12 repelling beads joined by 13 springs

Classical beads a to l move in three dimensions. Each of the springs ab, bc, bj, bl, cd, de, di, ef, fg, fh, fk, hi, ij has the energy r²/2, and each of the 66 pairs of beads adds 1/r, r being their distance. Springs can cross. Enclose the lowest energy E₀.

Bounds are rounded outwards (lower ones down, upper ones up), the best c down, and energies in other dimensions up. Unless stated otherwise, gaps come from the printed bounds.

For any w > 0, 1/r ≥ m(w) − wr²/2 with m = (3/2)w^(1/3), and equality at w = 1/r³. Giving each pair a weight w leaves Σ m(w) plus a quadratic form in the positions, with the matrix Ω = L − L(w), where L is the springs' graph Laplacian and L(w) that of the weights. So Ω ⪰ 0 proves E₀ ≥ Σ m(w).

Equal weights. The degrees are 1, 4, 2, 3, 2, 4, 1, 2, 3, 2, 1, 1, and det(λ − L) = λ(λ − 1)²(λ − 2)(λ − 3)(λ² − 6λ + 4)(λ² − 6λ + 6)(λ³ − 7λ² + 10λ − 2). Its lowest nonzero root, 0.23844, must cover the eigenvalue 12w of L(w), so w = 0.01987 and E₀ ≥ 26.81.

Paths. There are 13, 22, 14, 9, 4, 4 pairs at graph distances D = 1, 2, 3, 4, 5, 6. Try w = c/D³. By Cauchy–Schwarz a pair's r² is at most D times the sum of r² along a shortest path, so it loads each spring there by c/D², shared equally among such paths. The loads, divided by c, are
cd de hi ij: 1 + 3/4 + 5/9 + (9/2)/16 + 2/25 + 2/36 = 2.7224
bc bj ef fh: 1 + 4/4 + 3/9 + (5/2)/16 + 2/25 + 2/36 = 2.6251
di: 1 + 4/4 + 2/9 = 2.2222
ab bl fg fk: 1 + 3/4 + 2/9 + 2/16 + 1/25 + 2/36 = 2.1928
Loads up to 1 keep Ω ⪰ 0, so c ≈ 0.3673. The unrounded c gives m ≈ 1.0743, 0.5371, 0.3581, 0.2686, 0.2149, 0.1790 and E₀ ≥ 34.78. Testing Ω directly allows c = 0.4224, for 36.44.

Free weights. E is convex in the Gram matrix of the beads, so its minimum in 11 dimensions is easy to find, and its unrounded distances give the best w, here rounded down.
pairs | D | r | w | m | r in 3D
ab bl fg fk | 1 | 1.317 | 0.437 | 1.13829 | 1.32
bc bj ef fh | 1 | 1.446 | 0.33 | 1.03656 | 1.45
cd de hi ij | 1 | 1.462 | 0.319 | 1.02492 | 1.46
di | 1 | 1.300 | 0.454 | 1.15286 | 1.30
ac aj cl eg ek gh hk jl | 2 | 2.476 | 0.0658 | 0.60557 | 2.48
al gk | 2 | 1.755 | 0.185 | 0.85470 | 1.75
bd bi df fi | 2 | 2.703 | 0.0506 | 0.55481 | 2.70
ce hj | 2 | 2.899 | 0.041 | 0.51723 | 2.90
ci dh dj ei | 2 | 2.082 | 0.11 | 0.71871 | 2.08
cj eh | 2 | 1.688 | 0.208 | 0.88875 | 1.69
ad ai dg dk dl gi ik il | 3 | 3.768 | 0.0186 | 0.39743 | 3.77
be bh cf fj | 3 | 4.160 | 0.0138 | 0.35979 | 4.16
ch ej | 3 | 3.355 | 0.0264 | 0.44664 | 3.35
ae ah cg ck el gj hl jk | 4 | 5.200 | 0.00711 | 0.28843 | 5.20
bf | 4 | 5.247 | 0.00692 | 0.28584 | 5.25
af bg bk fl | 5 | 6.291 | 0.00401 | 0.23831 | 6.29
ag ak gl kl | 6 | 7.318 | 0.00255 | 0.20493 | 7.21–7.42
Ω has the diagonal 0.186, 2.322, 0.806, 1.512, 0.806, 2.322, 0.186, 0.806, 1.512, 0.806, 0.186, 0.186, and exact elimination finds only the positive pivots 0.186, 0.617, 0.424, 0.625, 0.229, 0.764, 0.01, 0.08, 0.04, 0.003, 0.0004. So E₀ ≥ 38.290. Weights of 14 digits (0.02 s) give 38.32044, and with the best of 150 descents in 3D,
38.32044 ≤ E₀ ≤ 38.32062.

Relative to the upper bound, the gap is 30% with equal weights, 9.2% with paths, 4.9% with the best c and 0.00047% with free weights. The relaxed optimum spans 4 dimensions (numerically), with Σx² = 74.2, 3.69, 1.54, 1.54 along its principal axes. The trial has Σx² = 74.2, 3.69, 3.08. Of the gap, from unrounded values, under 0.1% is the quadratic form Ω, and the tangents lose over 99.9%, led by the row of ag (over 99.9%). The best energies found in 1D (48.1767) and in 2D (38.3940) obey the same bound.